The dipole moment μ_y of chloramine from density matrices under an energy cap

Chloramine, NH₂Cl, has the mirror plane yz, with z pointing from N to Cl and the NH₂ bisector tilted by ω from −z towards +y. It has N–H = 1.02 Å, N–Cl = 1.77 Å, ∠HNH = 105° and ω = 67°. Ĥ is the Coulomb Hamiltonian of 10 electrons (16 more are frozen) in 8 orbitals: 2a″² 8a′² 9a′² 3a″² 10a′² of Hartree–Fock (RHF) in cc-pVDZ, and the 3 virtual combinations closest to the STO-3G space. Its rounded integrals define a finite-basis problem, not the continuum one. Energies are in mEh, with totals counted from E(RHF) = −515.072 Eh. The Fock levels are 2a″ −690 (56% on N), 8a′ −598 (49% on N), 9a′ −527 (54% on Cl), 3a″ −452 (94% on Cl), 10a′ −409 (60% on Cl), 11a′ 257 (52% on N), 12a′ 559 (59% on H) and 4a″ 579 (59% on H). Percentages are uncertified weights of orbitals on sets of like atoms and, below, of vectors in excitations i → a of the RHF determinant (only the largest are listed).

ψ is the lowest of 606 ¹A′ states (in Cs), and A is the dipole moment μ_y, Σqy over all charges q, about the centre of nuclear charge (in D). Operators are projected on these states. Enclose ⟨A⟩ in ψ by semidefinite programs over the 583 elements of the one- and two-electron density matrices, given the electron number N, the spin S and an upper bound U on the energy. Bounds are rounded outwards. Widths are taken from the printed bounds; other table entries, intermediate steps and diagnostics use unrounded values.

The one-electron matrix of A has the rounded eigenvalues −2.82, −2.58, −0.39, 0.16, 0.2, 0.38, 0.72, 1.12, and the frozen electrons add 1.29. Filling the unrounded ones from either end with 5 pairs gives A₋ = −9.6 ≤ A ≤ A₊ = 6.5. Shell by shell, RHF gives 1.2858 (frozen electrons) − 2×0.8645 (2a″) − 2×0.0434 (8a′) + 2×0.6626 (9a′) + 2×0.1117 (3a″) + 2×0.4086 (10a′) ≈ 1.836. Every state has ⟨O†O⟩ ≥ 0 for O ~ aa (D), a†a† (Q) and a†a (G), and ⟨O†O + OO†⟩ ≥ 0 for aaa (T1) and a†aa (T2). For O ~ a†a that keep its spin and spatial symmetry, the eigenstate ψ also obeys 13 Brillouin equations ⟨[Ĥ, O]⟩ = 0 (B) and, being the lowest, stability, ⟨[O†, [Ĥ, O]]⟩ ≥ 0 (St). So ⟨A⟩ lies between the extremes of A over all density matrices that pass these tests and have ⟨Ĥ⟩ ≤ U; no gap is needed. With U = −49.19, from full CI, verified dual solutions give these intervals, whose widths are in units of 0.106, the distance from RHF's 1.836 to the uncertified true 1.730:
conditions | largest block | seconds | energy ≥ | ⟨A⟩ | width
D and occupations ≤ 2 | 21 | 0.50 | −5102 | [−9.6, 6.5] | 150
DQ | 21 | 0.61 | −170 | [−0.7, 3.2] | 37
DQG | 34 | 1.9 | −54.3 | [1.30, 2.09] | 7.5
DQG + B | 34 | 1.7 | −54.3 | [1.59, 1.79] | 1.9
DQG + T1 + T2 | 260 | 83 | −49.266 | [1.682, 1.777] | 0.90
DQG + T1 + T2 + B | 260 | 73 | −49.266 | [1.719, 1.740] | 0.20

B removes 75% of the DQG width. It cannot raise the energy bound, since the relaxed set is closed under orbital rotations. T1 and T2 take the distance from that bound to U from 5.11 to 0.076, for which a square-root law predicts a width of 0.79×√(0.076/5.11) ≈ 0.096; it is 0.095. Keeping occupations between 0 and 2, DQG + B gives [1.55, 1.80] without D, [1.47, 1.82] without Q and [0.0, 2.0] without G.

On states of this N and S, with the squares O†O sorted by O's spin, the DQG certificates read, with rounded multipliers, A − 1.30 ⪰ 0.0393(U − Ĥ) + squares, whose mean in ψ includes 61% from singlet G, 19% from triplet G and 9.4% from singlet Q; and 2.09 − A ⪰ 0.0374(U − Ĥ) + squares, whose mean in ψ includes 60% from singlet G, 20% from triplet G and 7.1% from singlet Q. DQG's extreme one-electron density matrices (uncertified) differ most in:
element | of A | at the minimum | in ψ | at the maximum
2a″–4a″ | 1.52 | −0.074 | −0.011 | 0.053
10a′–11a′ | 0.31 | −0.034 | 0.017 | 0.067
8a′–12a′ | 0.89 | −0.056 | −0.007 | 0.036
10a′–12a′ | 0.42 | −0.056 | −0.020 | 0.008
The minimum has |⟨[Ĥ, O]⟩| = 150 for the rotation of 2a″ into 4a″, and a violated doublet T2 condition, led by a†(9a′) a(8a′) a(11a′). The maximum has |⟨[Ĥ, O]⟩| = 160 for the rotation of 2a″ into 4a″, and a violated doublet T2 condition, led by a†(9a′) a(8a′) a(11a′).

Looser caps give these intervals, beside the extremes over genuine states under the same cap:
cap U | all ¹A′ states (uncertified) | DQG | DQG + B | DQG + B + St
none | – | [−9.6, 6.5] | [−8.1, 3.9] | [−5.0, 3.1]
0 (RHF) | [0.5, 2.9] | [0.3, 3.0] | [1.24, 1.93] | [1.24, 1.93]
−47.8 (CISD) | [1.53, 1.93] | [1.25, 2.14] | [1.57, 1.80] | [1.57, 1.80]
−49.19 (full CI) | [1.717, 1.743] | [1.30, 2.09] | [1.59, 1.79] | [1.59, 1.79]

Under the RHF and CISD caps, DQG + B gives a narrower interval than perfect knowledge of which density matrices belong to states would. With no cap, B and St leave 50% of DQG's interval, and B alone 75%. The RHF value, 1.8358, is first excluded by DQG + B, and DQG + T1 + T2 + B proves that correlation in this space lowers ⟨A⟩ by 0.095 to 0.117 D. ⟨A⟩ is positive, as DQG is the first to prove.